Replacing the long-range repulsion in a C₁₂H₁₂ hydrocarbon with one hexagon by a short-range lower bound

The molecule is C₁₂H₁₂, with the SMILES C=CC1=C(C=C)C(=C)C=CC1=C. Its 12 carbons, numbered in that order, have one π orbital each, and the 12 bonds are 1–2–3–4–5–6, 7–8, 9–10–11–12, 3–11, 4–7 and 7–9. The Hamiltonian is H = −t Σ hᵢⱼ + U Σ nᵢ↑nᵢ↓ + Σ Vᵢⱼ(nᵢ − 1)(nⱼ − 1), where hᵢⱼ = Σσ (c†ᵢσ cⱼσ + h.c.) hops along a bond. Here t = 2.4 eV and U = 8 eV. The geometry is idealized as flat, with bonds of 1.4 Å, regular rings, radial bonds from the rings and 120° angles in the chains; 1–2–3–4 and 3–4–5–6 are trans. The last sum has each pair of atoms once. At r Å apart, Vᵢⱼ is the screened form U/(2√(1 + 0.6117r²)) rounded to 0.01 eV, which at the shortest distances gives 2.70 eV at 1.40 Å, 1.87 eV at 2.42 Å and 1.66 eV at 2.80 Å.

E₀ is the lowest energy of this finite Pariser–Parr–Pople model with 12 π electrons. How much of the repulsion can a short-range model keep, while staying below it as an operator?

Bounds are rounded outwards (lower ones down, upper ones up), and the uniform repulsion W is rounded down. Errors come from the printed numbers.

Up to one-body terms the repulsion is ½Σᵢⱼ Vᵢⱼnᵢnⱼ, with Vᵢᵢ = U. Its rows for inequivalent atoms are:
atom 1: 8.00, 2.70, 1.87, 1.31, 1.16, 0.89, 1.02, 0.82, 0.98, 1.16, 1.66, 1.87
atom 2: 2.70, 8.00, 2.70, 1.87, 1.66, 1.16, 1.31, 1.02, 1.16, 1.31, 1.87, 1.66
atom 3: 1.87, 2.70, 8.00, 2.70, 1.87, 1.31, 1.87, 1.31, 1.66, 1.87, 2.70, 1.87
atom 7: 1.02, 1.31, 1.87, 2.70, 1.87, 1.66, 8.00, 2.70, 2.70, 1.87, 1.66, 1.16
atom 8: 0.82, 1.02, 1.31, 1.87, 1.66, 1.87, 2.70, 8.00, 1.87, 1.31, 1.16, 0.89
atom 9: 0.98, 1.16, 1.66, 1.87, 1.31, 1.16, 2.70, 1.87, 8.00, 2.70, 1.87, 1.31

Put xᵢ = nᵢ − 1, so that Σxᵢ = 0; all eigenvalues below are on such neutral vectors. If V − W is positive semidefinite on them, dropping ½x·(V − W)x can only lower the energy. This is Onsager's argument, and it leaves the repulsion W and a one-body potential. The simpler model's ground state, tried in the full H, also gives an upper bound. A uniform on-site W can be as large as V's least eigenvalue, 4.567 eV, whose charge pattern is (0.06, −0.22, 0.48, −0.48, 0.22, −0.06, 0.38, −0.10, −0.25, 0.25, −0.38, 0.10). With W = 4.56 eV, the dropped term's mean in H's numerical ground state is spread over V's eigenvectors as follows.

eigenvalue v | ⟨x²⟩ along it | ½(v − 4.56)⟨x²⟩
4.567 | 0.5850 | 0.002
4.807 | 0.4759 | 0.059
4.848 | 0.5338 | 0.077
5.084 | 0.4901 | 0.128
5.174 | 0.4597 | 0.141
5.614 | 0.4076 | 0.215
6.186 | 0.1634 | 0.133
6.876 | 0.2639 | 0.306
6.974 | 0.1115 | 0.135
9.016 | 0.0706 | 0.157
10.323 | 0.0900 | 0.259

A small semidefinite program then chooses, for each of three ranges, a W that is positive semidefinite on neutral vectors and makes that mean nearly least, and V − W ⪰ 0 is checked exactly after rounding. The table has one entry of each symmetry class where some W isn't 0.

atom or pair | V | W on-site | W up to one bond | W up to two bonds
1 | 8.00 | 5.27 | 5.72 | 5.91
2 | 8.00 | 4.62 | 5.83 | 5.76
3 | 8.00 | 4.51 | 5.56 | 6.12
7 | 8.00 | 4.31 | 5.28 | 5.94
8 | 8.00 | 5.55 | 5.75 | 6.05
9 | 8.00 | 4.82 | 5.67 | 6.02
1–2 | 2.70 | 0 | 0.80 | 0.74
2–3 | 2.70 | 0 | 0.54 | 0.87
3–4 | 2.70 | 0 | 0.57 | 0.90
3–11 | 2.70 | 0 | 0.50 | 0.83
7–8 | 2.70 | 0 | 0.50 | 0.90
7–9 | 2.70 | 0 | 0.35 | 0.83
9–10 | 2.70 | 0 | 0.76 | 0.79
1–3 | 1.87 | 0 | 0 | 0.27
2–4 | 1.87 | 0 | 0 | 0.22
2–11 | 1.87 | 0 | 0 | 0.17
3–7 | 1.87 | 0 | 0 | 0.17
3–10 | 1.87 | 0 | 0 | 0.18
3–12 | 1.87 | 0 | 0 | 0.28
7–10 | 1.87 | 0 | 0 | 0.07
8–9 | 1.87 | 0 | 0 | 0.46

Each interacting model's energy is certified by Barta's inequality in Lieb's cone of spin-reflection-positive states, in about 12 s. The best determinant found, which breaks spin symmetry with |n↑ − n↓| up to 0.73, gives −20.247 eV, which is 2.262 eV above the last row's upper bound. Errors are measured from that bound, as shares of this correlation energy.

W | largest eigenvalue of V − W | dropped term's mean in H's state | Σ⟨nᵢ↑nᵢ↓⟩ in the simpler model | E₀ ≥ | E₀ ≤ | lower bound's error
none (Hartree) | 10.32 | 9.937 | 3.00 | −35.648 | −19.004 | 581%
uniform on-site | 5.76 | 1.612 | 2.02 | −24.260 | −22.350 | 77%
on-site | 5.38 | 1.208 | 1.95 | −23.809 | −22.406 | 57%
up to one bond | 3.92 | 0.650 | 1.91 | −23.192 | −22.474 | 30%
up to two bonds | 3.14 | 0.383 | 1.87 | −22.908 | −22.493 | 18%
all of V | 0.00 | 0.000 | 1.83 | −22.510 | −22.509 | –

Cutting V off in the fluctuations x, while keeping the one-body potential, isn't safe. Taking U alone or U and the bonds' Vᵢⱼ as W leaves least eigenvalues of −3.43 and −4.15 eV in V − W, and gives energies of about −18.419 and −22.343 eV, both above E₀.